Barta's bound for the XXZ model on a ring of 18

For 18 spins 1/2, H = Σ (SᵢˣSⱼˣ + SᵢʸSⱼʸ + 2 SᵢᶻSⱼᶻ) over 18 bonds: the path 1–2–…–18, 1–18. Bound the lowest energy E with total Sᶻ = 0, and the step from E to the lowest energy with Sᶻ = 1.

Bounds are rounded outwards (lower ones down, upper ones up) unless marked “about”, and the stars' minima are rounded down. Errors and the step's range come from the printed bounds.

Rotating the sublattice {1,3,5,7,9,11,13,15,17} by π about z (Marshall) makes every exchange element −1/2, so E ≥ min Hψ/ψ for any ψ > 0 on the 48,620 configurations with 9 spins down. If a counts antiparallel bonds, ψ = 1 has Hψ/ψ = 9 − 1.5a. As a is at most 18 and averages 18×2×9×9/(18×17) = 162/17, −18 ≤ E ≤ −5.294.

Take ψ = tᵃ with t = 1.69. Exchanging an antiparallel bond's spins adds −½t^(the change in a) to the diagonal energy. The worst configuration at each a:
a | configurations | down spins of the worst | Hψ/ψ
18 | 2 | {1,3,5,7,9,11,13,15,17} | −9 − ½(18t⁻²) ≥ −12.152
16 | 144 | {1,2,4,6,8,10,12,14,16} | −7 − ½(t² + 2 + 13t⁻²) ≥ −11.704
14 | 2016 | {1,2,5,6,8,10,12,14,16} | −5 − ½(3t² + 2 + 9t⁻²) ≥ −11.860
12 | 9408 | {1,2,5,6,9,10,12,14,16} | −3 − ½(5t² + 2 + 5t⁻²) ≥ −12.016
10 | 17,640 | {1,2,5,6,9,10,13,14,16} | −1 − ½(7t² + 2 + t⁻²) ≥ −12.172
8 | 14,112 | {1,2,3,6,7,10,11,14,15} | 1 − ½(8t²) ≥ −10.425
6 | 4704 | {1…5,8,9,12,13} | 3 − ½(6t²) ≥ −5.569
4 | 576 | {1…7,10,11} | 5 − ½(4t²) ≥ −0.713
2 | 18 | {1…9} | 7 − ½(2t²) ≥ 4.143
So E ≥ −12.172. Raising t worsens the row a = 10, and lowering it a = 18. Numerically, those values of a hold 0.22% and 32% of the true state's weight.

For comparison, a star of d bonds with Sᶻ = m has its lowest level at −Δ/4 − ½√((d+1)²/4 + (Δ² − 1)m²) if |m| ≤ (d − 1)/2, where Δ = 2 is the zz coupling. Its polarized states, at Δd/4, lie higher. H is the sum of the stars of 2 bonds around {1,3,5,7,9,11,13,15,17}, with the minima −0.5 − ½√(1.5² + 3×0.5²), so E ≥ −9×1.367 = −12.303.

The eigenvector certifies −11.13410 ≤ E ≤ −11.13409. Barta's and Rayleigh's bounds, each optimized, with parameters counted after symmetry and errors relative to that upper end:
  tᵃ (1 parameter): −12.157 (9.2%) and −10.629 (4.5%)
  + pairs at distance 2 (2 parameters, 0.1 s): −12.140 (9.0%) and −10.728 (3.6%)
  + all pairs (8 parameters, 0.3 s): −11.353 (2.0%) and −11.104 (0.27%)
Rayleigh's best t is about 2.295, and at its unrounded value Barta's bound is about −20.5.

With 8 spins down, such functions give [−10.678, −10.48]. So by them alone the step lies between −10.678 + 11.104 = 0.426 and −10.48 + 11.353 = 0.873. That sector's eigenvector certifies [−10.49051, −10.49050], and the two eigenvectors narrow the difference to [0.64358, 0.6436].